Cutting a C₁₄H₁₂ hydrocarbon with two hexagons into fragments: lower bounds in the extended Hubbard model

The molecule is C₁₄H₁₂, with the SMILES C=C1C=CC(=CC2=CC=CC=C2)C=C1. Its 14 carbons, numbered in that order, have one π orbital each, and the 15 bonds are 1–2–…–12, 13–14, 2–14, 5–13 and 7–12. The Hamiltonian is H = −t Σ hᵢⱼ + U Σ nᵢ↑nᵢ↓ + V Σ (nᵢ − 1)(nⱼ − 1), where hᵢⱼ = Σσ (c†ᵢσ cⱼσ + h.c.) hops along a bond. Here t = 1, U = 8 and V = 1 on the bonds, so energies are in units of t.

We bound E₀, the lowest energy of this finite lattice model with 14 π electrons, using interacting pieces of at most six atoms.

Bounds are rounded outwards (lower ones down, upper ones up, after a tiny safety margin that can shift even round values). Gaps and percentages come from the printed numbers.

From above, the best determinant found, which breaks spin symmetry with |n↑ − n↓| up to 0.96, gives −4.164 and a matrix-product state of bond dimension 200 gives E₀ ≤ −5.403, with a hopping energy of −10.1. For a lower bound, put xᵢ = nᵢ − 1 and qᵢ = xᵢ²/2. Since Σxᵢ = 0, the on-site terms equal 8Σqᵢ. If H is cut into pieces, E₀ is at least the sum of their lowest eigenvalues, each taken over all electron numbers N and spins S (Anderson's bound).

Start with the bonds. Each term is shared equally among those of the 15 pieces that contain it. Like pieces share a row.

piece | how many | N, S | energy ≥
−h₁₂ + 8q₁ + (8/3)q₂ + x₁x₂ | 1 | 2, 0 | −0.781968
−h₂₃ + (8/3)q₂ + 4q₃ + x₂x₃ | 8 | 2, 0 | −1.148741
−h₃₄ + 4(q₃ + q₄) + x₃x₄ | 6 | 2, 0 | −1.000001

So E₀ ≥ −0.781968 − 8×1.148741 − 6×1.000001 = −15.971902. The pieces' ground states disagree: ⟨q₂⟩ is 0.066 in {1, 2} but 0.124 in {2, 14} (the symmetry-averaged trial state has 0.059). Moving a little of a term to the piece where it contributes the higher energy raises the sum.

The next table tunes the shares, then adds a free-electron piece that spans the whole graph (its minimum is −Σ|one-electron levels|), and then lets overlapping pieces trade terms Sᵢ·Sⱼ, xᵢxⱼ and longer hops that cancel in the sum. A piece that lies inside a larger one is dropped. A linking piece is a bond that those rings miss, with its neighbours if that makes at most six.

pieces | how many | atoms in each | equal | tuned | free piece | trades | gap/hopping energy | seconds
bonds | 15 | 2 | −15.972 | −15.836 | −13.572 | −13.572 | 81% | 0.8
stars (an atom and its neighbours) | 13 | 3–4 | −8.733 | −6.714 | −6.714 | −6.617 | 12% | 2.2
connected triples | 19 | 3 | −9.570 | −7.681 | −7.681 | −7.663 | 22% | 2.6
hexagons with linking pieces | 5 | 4–6 | −7.360 | −5.956 | −5.956 | −5.841 | 4.3% | 9.6
connected sets of four | 25 | 4 | −8.859 | −6.382 | −6.382 | −6.148 | 7.4% | 10
bonds with all their neighbours | 14 | 4–5 | −8.126 | −6.107 | −6.107 | −5.959 | 5.5% | 7.9

For the hexagons with linking pieces, the three steps remove 72%, 0% and 6% of the equal shares' gap.

Here is a whole certificate on the hexagons with linking pieces, with the shares from the column “tuned” rounded. A piece's slack is its mean in the trial state less its bound.

piece | copies | N, S | energy ≥ | slack
−h₁₂ − 0.5(h₂₃ + h₂,₁₄) + 8q₁ + 7.2q₂ + x₁x₂ + 0.3(x₂x₃ + x₂x₁₄) | 1 | 3, 1/2 or 5, 1/2 | −0.820 | 0.064
−0.5(h₂₃ + h₂,₁₄) − (h₃₄ + h₁₃,₁₄) − 0.6(h₄₅ + h₅,₁₃) + 0.8q₂ + 8(q₃ + q₁₄) + 7.5(q₄ + q₁₃) + 0.6q₅ + 0.7(x₂x₃ + x₂x₁₄) + x₃x₄ + x₁₃x₁₄ | 1 | 6, 0 | −1.705 | 0.191
−0.4(h₄₅ + h₅,₁₃) − 0.8h₅₆ − 0.2h₆₇ + 0.5(q₄ + q₁₃) + 7.5q₅ + 3.9q₆ − 0.1q₇ + x₄x₅ + x₅x₁₃ + 0.7x₅x₆ + 0.3x₆x₇ | 1 | 4, 1 or 6, 1 | −0.716 | 0.119
−0.2h₅₆ − 0.8h₆₇ − 0.5(h₇₈ + h₇,₁₂) − 0.1q₅ + 4.1q₆ + 8.6q₇ + 0.7(q₈ + q₁₂) + 0.3x₅x₆ + 0.7x₆x₇ + 1.3(x₇x₈ + x₇x₁₂) | 1 | 5, 1/2 | −0.772 | 0.142
−0.5(h₇₈ + h₇,₁₂) − (h₈₉ + h₉,₁₀ + h₁₀,₁₁ + h₁₁,₁₂) − 0.5q₇ + 7.3(q₈ + q₁₂) + 8(q₉ + q₁₀ + q₁₁) − 0.3(x₇x₈ + x₇x₁₂) + x₈x₉ + x₉x₁₀ + x₁₀x₁₁ + x₁₁x₁₂ | 1 | 5, 1/2 or 7, 1/2 | −1.971 | 0.065

So E₀ ≥ −0.820 − 1.705 − 0.716 − 0.772 − 1.971 = −5.984. The slacks add up to 0.581, which is this certificate's gap, and 33% of that lies in the piece on {2, 3, 4, 5, 13, 14}. The best entry in the table of all the cuts gives −5.841 ≤ E₀ ≤ −5.403.